Contact forces on a line: energy bounds for AAB, AAC and AABC with masses 1 : 4 : 2

Particles on a continuous line, at zero total momentum, have H = Σpᵢ²/2mᵢ − Σgᵢⱼ δ(xᵢ − xⱼ), with ħ = 1, masses m_A = 1, m_B = 4 and m_C = 2, and couplings g_AA = 1, g_AB = 2, g_AC = 1 and g_BC = 3. Like particles are bosons. Bound the bottom E of the spectrum of AAB, AAC and AABC, and test its stability.

Bounds given as decimals are rounded outwards (lower ones down, upper ones up), and decimal values of ε down. Percentages come from the printed numbers.

Pairs. If the kinetic energy is shared out as Σaᵢⱼpᵢⱼ², with pᵢⱼ conjugate to xᵢ − xⱼ, each attractive pair contributes at least −g²/4a. With μ the reduced mass, the naive a = 1/[2μ(N − 1)], for N particles, drops the pairs' overall motion, and Hall and Post's a = (mᵢ + mⱼ)/(2μΣm) does not. Their optimized version also mixes spectators' momenta into each pᵢⱼ (particles are numbered alphabetically). Percentages are gaps to the best upper bound, relative to its size.
For AAB, the attractive pairs AA and AB get a = (1/2, 5/16) and E ≥ −1/2 + 2 × (−16/5) = −69/10 (63%), or a = (1/3, 25/48) and E ≥ −3/4 + 2 × (−48/25) ≥ −4.590 (8.5%). Optimizing gained nothing, once the mixing was rounded to simple fractions.
For AAC, the attractive pairs AA and AC get a = (1/2, 3/8) and E ≥ −1/2 + 2 × (−2/3) = −11/6 (50%), or a = (1/2, 9/16) and E ≥ −1/2 + 2 × (−4/9) = −25/18 (14%). With p₁₂ = (p₁ − p₂)/2 and p₁₃ = (p₁ − p₃)/2 − (1/8)p₂, the shares can be a = (0.5867, 0.5289), rounded down, and E ≥ −1.372 (12%).
For AABC, the attractive pairs AA, AB, AC and BC get a = (1/3, 5/24, 1/4, 1/8) and E ≥ −3/4 + 2 × (−24/5) + 2 × (−1) − 18 = −607/20 (123%), or a = (1/4, 25/64, 9/32, 9/32) and E ≥ −1 + 2 × (−64/25) + 2 × (−8/9) − 8 ≥ −15.90 (17%). With p₁₂ = (p₁ − p₂)/2, p₁₃ = (p₁ − p₃)/2 − (10/31)p₂ − (12/31)p₄, p₁₄ = (p₁ − p₄)/2 − (8/35)p₂ − (2/7)p₃ and p₃₄ = (p₃ − p₄)/2 + (2/11)(p₁ + p₂), the shares can be a = (0.26169, 0.38645, 0.20281, 0.34652), rounded down, and E ≥ −15.09 (11%).

Orderings. Cut space into the orderings of the particles, and split each contact's g into shares y and y′ for the two orderings that meet there. In one ordering, give the particles numbers u that step up by y from left to right. Completing the squares |∂ᵢΨ + 2mᵢuᵢΨ|², with Σmu shifted to 0, absorbs those shares and leaves the energy ε = −2[Σmu² − (Σmu)²/Σm], so E ≥ min ε. One choice is y = g/2. Another is Barta's, 2mᵢuᵢ = −∂ᵢ ln ψ for ψ = exp(−Σκᵢⱼ|xᵢ − xⱼ|) with κ = μg, and then ε is ψ's local energy. Mirror images are counted together.
For AAB, κ = 1/2 (AA) and 8/5 (AB).
ordering | ε for y = g/2 | 2mu from ψ | its ε
AAB | −53/12 | −21/10, −11/10, 16/5 | −4.090
ABA | −4 | −21/10, 0, 21/10 | −4.410
Halving is limited by AAB, where u = (0, 1/2, 3/2) and E ≥ −2[37/4 − (13/2)²/6] = −53/12 (4.4%). Barta's choice is limited by ABA, and gives E ≥ −4.410 (4.3%).
For AAC, κ = 1/2 (AA) and 2/3 (AC).
ordering | ε for y = g/2 | 2mu from ψ | its ε
AAC | −11/8 | −7/6, −1/6, 4/3 | −41/36
ACA | −1 | −7/6, 0, 7/6 | −49/36
Halving is limited by AAC, where u = (0, 1/2, 1) and E ≥ −2[9/4 − (5/2)²/4] = −11/8 (13%). Barta's choice is limited by ACA, and gives E ≥ −49/36 (11%).
For AABC, κ = 1/2 (AA), 8/5 (AB), 2/3 (AC) and 4 (BC).
ordering | ε for y = g/2 | 2mu from ψ | its ε
AABC | −247/16 | −83/30, −53/30, −4/5, 16/3 | −12.58
AACB | −247/16 | −83/30, −53/30, −8/3, 36/5 | −13.65
ABAC | −43/4 | −83/30, −4, 43/30, 16/3 | −13.97
ABCA | −15 | −83/30, −4, 4, 83/30 | −13.66
ACAB | −10 | −83/30, −4, −13/30, 36/5 | −14.41
BAAC | −191/16 | −36/5, 13/30, 43/30, 16/3 | −14.72
Halving is limited by AABC, where u = (0, 1/2, 3/2, 3) and E ≥ −2[109/4 − (25/2)²/8] = −247/16 (13%). Barta's choice is limited by BAAC, and gives E ≥ −14.72 (8.2%).

Best shares. Maximizing min ε, with y + y′ ≥ g at each contact, is a convex problem, whose solution is rounded here. The last column compares its multipliers with the orderings' probabilities in the best one-term trial state shown below, each rounded so that they add up to 1. For AAB:
ordering | y | ε | probability
AAB | 0.5, 0.972 | −4.233 | 0.558 / 0.568
ABA | 1.028, 1.028 | −4.228 | 0.442 / 0.432
So E ≥ −4.233, and with six decimals in y, E ≥ −4.22991 (0.019%, 0.05 s).
For AAC:
ordering | y | ε | probability
AAC | 0.5, 0.447 | −1.222 | 0.613 / 0.636
ACA | 0.553, 0.553 | −1.224 | 0.387 / 0.364
So E ≥ −1.224, and with six decimals in y, E ≥ −1.2223 (0.11%, <0.01 s).
For AABC:
ordering | y | ε | probability
AABC | 0.5, 0.844, 1.476 | −13.61 | 0.212 / 0.219
AACB | 0.5, 0.281, 1.524 | −13.63 | 0.164 / 0.167
ABAC | 0.934, 1.156, 0.634 | −13.62 | 0.153 / 0.151
ABCA | 0.893, 1.5, 0.366 | −13.62 | 0.293 / 0.290
ACAB | 0.419, 0.719, 1.107 | −13.61 | 0.116 / 0.114
BAAC | 1.066, 0.5, 0.581 | −13.63 | 0.062 / 0.059
So E ≥ −13.63, and with six decimals in y, E ≥ −13.6137 (0.032%, 0.03 s).

Upper bounds. The state exp(−Σ c × gap between neighbours) is continuous if each rate c depends only on the two groups that the gap separates, and an ordering then has weight Π1/c, as does its mirror image.
For AAB, ψ has c = 21/10 (A|AB) and 16/5 (B|AA), and the weighted mean of its unrounded ε gives E ≤ −4.228. A sum of six such terms gives −4.22910 (0.1 s).
For AAC, ψ has c = 7/6 (A|AC) and 4/3 (C|AA), and the weighted mean of its ε gives E ≤ −1.219. A sum of six such terms gives −1.2209 (0.06 s).
For AABC, ψ has c = 83/30 (A|ABC), 36/5 (B|AAC), 16/3 (C|AAB), 68/15 (AA|BC) and 203/30 (AB|AC), and the weighted mean of its unrounded ε gives E ≤ −13.60. Rates (2.8, 7.1, 5.4, 4.6, 6.7) give −13.6058, and a sum of six such terms gives −13.6093 (1.4 s).

Result. The same method bounds the fragments, whose energies are the break-up thresholds. For AAB, −4.22991 ≤ E ≤ −4.22910. The thresholds obey E(AB) ≥ −8/5 and E(AA) ≥ −1/4, so AAB is stable by at least 2.6. For AAC, −1.2223 ≤ E ≤ −1.2209. The thresholds obey E(AC) ≥ −1/3 and E(AA) ≥ −1/4, so AAC is stable by at least 0.88. For AABC, −13.6137 ≤ E ≤ −13.6093. The thresholds obey E(ABC) ≥ −9.1299, E(BC) + E(AA) ≥ −6.2500, E(AAB) ≥ −4.2300 and E(AC) + E(AB) ≥ −1.9334, and the rest are no lower than the last, so AABC is stable by at least 4.4.